Three lower bounds compared for a quartic potential on the line

(a) A particle on the line has H = −d²/dx² + V with V = x⁴/4 + 2|x|³ + |x|/4 (ħ²/2m = 1). E₀ is its lowest energy among odd states. Bound E₀ by a solvable potential, by a factorization and by Temple's inequality.
(b) As in (a), with V = x⁴/2 + 2|x|³ + |x|/4.

Bounds are rounded outwards (lower ones down, upper ones up), and energy variances are rounded up. Gaps, percentages and ratios of misses come from the rounded numbers as printed.

(a) Writing ψ = xf(|x|) makes f a radial function in 3 dimensions, with ∇²f = f″ + 2f′/x and weight x². Below, x stands for |x|.

The harmonic potential V₀ = 49x²/16 has levels eₙ = (7/4)(4n + 3). Since
  V − V₀ + 33/50 = x⁴/4 + 2x³ − 49x²/16 + x/4 + 33/50 = x(x − 7/8)²(x/4 + 39/16) + (259/256)(x − 4/5)² + 13x/5120 + 1/80 ≥ 0
min–max gives E₀ ≥ 21/4 − 33/50 = 459/100.

For real W(x), integrating ‖f′ + Wf‖² by parts gives H = A†A + U, with A = d/dx + W and U = V + div W − W², where div W = W′ + 2W/x (it is enough to treat f that vanish near x = 0). As A†A ≥ 0, E₀ ≥ inf U, and a number lies under U if the difference can be written with no negative term. With W = kx² + bx + a, U = (1/4 − k²)x⁴ + (2 − 2bk)x³ − (2ak + b²)x² + (−2ab + 4k + 1/4)x + 3b − a² + 2a/x, and inf U is largest near a = 0.0682, b = 1.37 and k = 0.500. For W = x²/2 + 41x/30 + 1/15,
  div W = 2x + 41/10 + 2/(15x) and W² = x⁴/4 + 41x³/30 + 1741x²/900 + 41x/225 + 1/225
  U = 19x³/30 − 1741x²/900 + 1861x/900 + 1843/450 + 2/(15x)
  x(U − 2493/500) = 19x⁴/30 − 1741x³/900 + 1861x²/900 − 4007x/4500 + 2/15 = (x − 2/5)²[(19/30)(x − 257/228)² + 3617/235980] + (3481/828000)(x − 42/59)² ≥ 0
so E₀ ≥ 2493/500 = 4.986.

Let E₁ be the next level in this sector. The harmonic potential V₀ = 4x² has levels eₙ = 2(4n + 3). Since
  V − V₀ + 7/4 = x⁴/4 + 2x³ − 4x² + x/4 + 7/4 = x(x − 1)²(x/4 + 5/2) + (3/4)(x − 3/2)² + 1/16 ≥ 0
min–max gives E₁ ≥ 14 − 7/4 = 49/4. If E₁ ≥ ρ, then (H − E₀)(H − ρ) ≥ 0, so a state of mean energy η < ρ and variance σ² gives Temple's bounds η − σ²/(ρ − η) ≤ E₀ ≤ η.

For f = (1 + 3x)φ with φ = e^(−3x), (H − 6)f = (3x⁵/4 + 25x⁴/4 + 2x³ + 3x²/4 − 179x/4 + 21)φ. Averaging over the normalized φ², ⟨xⁿ⁺¹⟩/⟨xⁿ⟩ = (n + 3)/6, so ⟨x⟩ = 1/2, ⟨x²⟩ = 1/3, ⟨x³⟩ = 5/18, ⟨x⁴⟩ = 5/18, ⟨x⁵⟩ = 35/108, ⟨x⁶⟩ = 35/81, ⟨x⁷⟩ = 35/54, ⟨x⁸⟩ = 175/162, ⟨x⁹⟩ = 1925/972 and ⟨x¹⁰⟩ = 1925/486. Then
  ‖f‖² = ⟨9x² + 6x + 1⟩ = 3 + 3 + 1 = 7
  (f, (H − 6)f) = ⟨9x⁶/4 + 39x⁵/2 + 49x⁴/4 + 17x³/4 − 267x²/2 + 73x/4 + 21⟩ = 35/36 + 455/72 + 245/72 + 85/72 − 89/2 + 73/8 + 21 = −5/2
  ‖(H − 6)f‖² = ⟨9x¹⁰/16 + 75x⁹/8 + 673x⁸/16 + 209x⁷/8 − 215x⁶/4 − 4199x⁵/8 + 1345x⁴/16 + 135x³/8 + 32545x²/16 − 3759x/2 + 441⟩ = 1925/864 + 48125/2592 + 117775/2592 + 7315/432 − 7525/324 − 146965/864 + 6725/288 + 75/16 + 32545/48 − 3759/4 + 441 = 251815/2592
so η = 6 + (−5/2)/7 = 79/14 and σ² = (251815/2592)/7 − (5/14)² < 13.8. Thus E₀ ≥ 79/14 − 13.8/(49/4 − 79/14) = 46027/12950 > 3.554.

So 4.986 ≤ E₀ ≤ 5.643, a gap of 13% of the height above the bottom of the well. Numerically (uncertified) E₀ ≈ 5.0105. On the same scale the lower bounds 4.590, 4.986 and 3.554 miss it by 8.4%, 0.49% and 29%, and the upper by 13%. Here the factorization comes 0.4205/0.0245 ≈ 17 times closer than the solvable potential.

(b) The harmonic potential V₀ = 4x² has levels eₙ = 2(4n + 3). Since
  V − V₀ + 19/15 = x⁴/2 + 2x³ − 4x² + x/4 + 19/15 = (x − 1)²(x²/2 + 3x + 1/2) + (x − 7/8)² + 1/960 ≥ 0
min–max gives E₀ ≥ 6 − 19/15 = 71/15.

With W = kx² + bx + a, U = (1/2 − k²)x⁴ + (2 − 2bk)x³ − (2ak + b²)x² + (−2ab + 4k + 1/4)x + 3b − a² + 2a/x, and inf U is largest near a = 0.0928, b = 1.35 and k = 0.606. For W = 3x²/5 + 11x/8 + 13/160,
  div W = 12x/5 + 33/8 + 13/(80x) and W² = 9x⁴/25 + 33x³/20 + 3181x²/1600 + 143x/640 + 169/25600
  U = 7x⁴/50 + 7x³/20 − 3181x²/1600 + 1553x/640 + 105431/25600 + 13/(80x)
  x(U − 1039/200) = 7x⁵/50 + 7x⁴/20 − 3181x³/1600 + 1553x²/640 − 27561x/25600 + 13/80 = (x − 3/8)²[(x − 5/4)²(7x/50 + 2973/22400) + (15059/22400)(x − 171/148)²] + (1/128)(x − 7/8)² + 13x/204800 + 471/409600 ≥ 0
so E₀ ≥ 1039/200 = 5.195.

The harmonic potential V₀ = 4x² has levels eₙ = 2(4n + 3). Since
  V − V₀ + 11/8 = x⁴/2 + 2x³ − 4x² + x/4 + 11/8 = (x − 1)²(x²/2 + 3x + 11/8) + x²/8 ≥ 0
min–max gives E₁ ≥ 14 − 11/8 = 101/8.

For f = (1 + 3x)φ with φ = e^(−3x), (H − 6)f = (3x⁵/2 + 13x⁴/2 + 2x³ + 3x²/4 − 179x/4 + 21)φ. Averaging over the normalized φ², ⟨xⁿ⁺¹⟩/⟨xⁿ⟩ = (n + 3)/6, so ⟨x⟩ = 1/2, ⟨x²⟩ = 1/3, ⟨x³⟩ = 5/18, ⟨x⁴⟩ = 5/18, ⟨x⁵⟩ = 35/108, ⟨x⁶⟩ = 35/81, ⟨x⁷⟩ = 35/54, ⟨x⁸⟩ = 175/162, ⟨x⁹⟩ = 1925/972 and ⟨x¹⁰⟩ = 1925/486. Then
  ‖f‖² = ⟨9x² + 6x + 1⟩ = 3 + 3 + 1 = 7
  (f, (H − 6)f) = ⟨9x⁶/2 + 21x⁵ + 25x⁴/2 + 17x³/4 − 267x²/2 + 73x/4 + 21⟩ = 35/18 + 245/36 + 125/36 + 85/72 − 89/2 + 73/8 + 21 = −35/36
  ‖(H − 6)f‖² = ⟨9x¹⁰/4 + 39x⁹/2 + 193x⁸/4 + 113x⁷/4 − 241x⁶/2 − 2063x⁵/4 + 1513x⁴/16 + 135x³/8 + 32545x²/16 − 3759x/2 + 441⟩ = 1925/216 + 25025/648 + 33775/648 + 3955/216 − 8435/162 − 72205/432 + 7565/288 + 75/16 + 32545/48 − 3759/4 + 441 = 282475/2592
so η = 6 + (−35/36)/7 = 211/36 and σ² = (282475/2592)/7 − (5/36)² < 15.6. Thus E₀ ≥ 211/36 − 15.6/(101/8 − 211/36) > 3.554.

So 5.195 ≤ E₀ ≤ 5.862, a gap of 13% of the height above the bottom of the well. Numerically (uncertified) E₀ ≈ 5.2290. On the same scale the lower bounds 4.733, 5.195 and 3.554 miss it by 9.5%, 0.65% and 32%, and the upper by 12%. Here the factorization comes 0.496/0.034 ≈ 15 times closer than the solvable potential.